CH₃ torsion in 2-aminopropionitrile: the A–E splitting

The CH₃ group of 2-aminopropionitrile (SMILES CC(N)C#N), with the dihedral C(also bonded to N)–C–N–(lone pair) near 55°, turns about its C–C bond. In cm⁻¹, on 2π-periodic functions,

H = −5.4 d²/dφ² + V, V = 1306(1 − cos 3φ)/2.

V was fitted to MP2/def2-TZVP energies along a relaxed scan, and F = 5.4 comes from the reduced moment of inertia; the rounded numbers define H.

H mixes the waves exp(imφ) only within a class of m modulo 3. Let E_A and E_E be the lowest levels for m ≡ 0 and m ≡ 1, and bound δ = E_E − E_A. All claims are about this model, not about experiment.

Bounds, including derived ones, are rounded outwards (lower ones down, upper ones up). Widths, ratios and the difference of two Ritz values come from the printed numbers.

With c = cos 3φ, V = 653 − 653c ≥ 0. The positive function exp(bc) has local energy Hψ/ψ = V + 48.6(bc − b²(1 − c²)). At b = 2.46 that is 358.8922 − 533.444c + 294.1078c², least at c = 0.907, so by Barta's inequality both levels are at least 117.00.

In plane waves the diagonal is 5.4m² + 653, and m is coupled to m ± 3 by −326.5. For E_E keep the 5 waves m = −5, −2, 1, 4, 7, whose diagonal entries are 788, 674.6, 658.4, 739.4, 917.6. The lowest eigenvector of this block is about (0.278, 0.551, 0.625, 0.441, 0.185), and gives E_E ≤ 140.

Since V ≥ 0 and E_E ≤ 140, on the omitted waves H − E_E is at least the diagonal matrix 5.4m² − 140, which is 205.6 at m = −8 and 400 at m = 10, and larger beyond. Eliminating them (a Schur complement) therefore takes at most Σₘ H_am H_mb/(5.4m² − 140) from the block, as a matrix in a and b. The corners lose 326.5²/205.6 = 518.49 at m = −5 and 326.5²/400 = 266.51 at m = 7. With 16 subtracted from its diagonal, the lowered block has the positive pivots 253.5, 238.1, 194.7, 175.8, 29. So E_E ≥ 16.

Keeping more waves of least |m| in each class gives (fewer than 3 do not bound δ, and are left out):

waves | E_A | E_E | δ | width/final δ | time
3 | ≤ 215.0 | ≤ 219.3 | no bound | – | 3 ms
5 | [75.8, 137.7] | [16, 140] | [−122, 65] | 7.2×10⁷ | 20 ms
7 | [121.2, 124.4] | [120.0, 124.9] | [−4.4, 3.7] | 3100000 | 40 ms
9 | [122.80, 122.93] | [122.76, 122.98] | [−0.17, 0.18] | 130000 | 50 ms
11 | [122.8502, 122.8535] | [122.8492, 122.8554] | [−0.0043, 0.0052] | 3700 | 70 ms
13 | [122.851142, 122.851191] | [122.85113, 122.85124] | [−7×10⁻⁵, 10×10⁻⁵] | 66 | 90 ms
15 | [122.85115293, 122.85115341] | [122.8511553, 122.8511566] | [1.8×10⁻⁶, 3.7×10⁻⁶] | 0.73 | 100 ms
17 | [122.8511530207, 122.8511530238] | [122.8511556149, 122.8511556237] | [2.591×10⁻⁶, 2.603×10⁻⁶] | 0.0046 | 100 ms
19 | [122.851153021187, 122.851153021201] | [122.851155616286, 122.851155616329] | [2.595085×10⁻⁶, 2.595142×10⁻⁶] | 2.2×10⁻⁵ | 300 ms

With 3 waves the omitted floor, 194.4 at |m| = 6, is not above the rounded upper bound 215, so E_A has no Schur bound. Barta's bound misses E_A by 5.9, or 2300000 times δ, and the Schur bound overtakes it with 7 waves. The two levels' brackets separate with 15 waves. The difference of two Ritz values is no bound: with 13 waves it is 4.9×10⁻⁵. For 2-aminopropionitrile the splitting is 77.798 to 77.801 kHz, 4.81×10⁻⁷ of the free rotor's value 5.4 cm⁻¹.

Changing one thing at a time:

change | waves | E_A | δ | lower end/2.595085×10⁻⁶
CD₃ (F = 2.78) | 25 | [88.790, 88.791] | [6.341×10⁻¹⁰, 6.342×10⁻¹⁰] | 0.000244
CT₃ (F = 1.91) | 31 | [73.826, 73.827] | [1.488×10⁻¹², 1.489×10⁻¹²] | 5.73×10⁻⁷
coefficient 1306 lowered to 1100 | 19 | [112.48, 112.49] | [1.250×10⁻⁵, 1.251×10⁻⁵] | 4.82
coefficient 1306 raised to 1500 | 21 | [131.88, 131.89] | [6.530×10⁻⁷, 6.531×10⁻⁷] | 0.252

Here H is Mathieu's operator with q = 1306/48.6 ≈ 26.8724. The deep-well formula 291.6·√(2/π)·q^(3/4)·exp(−4√q) gives 2.713×10⁻⁶, which is 1.05 times the certified 2.595085×10⁻⁶.

Gaps and ratios use the printed bounds unless stated. Intermediate decimals and uncertified values are each rounded from full precision. The final splitting is the row with 19 waves.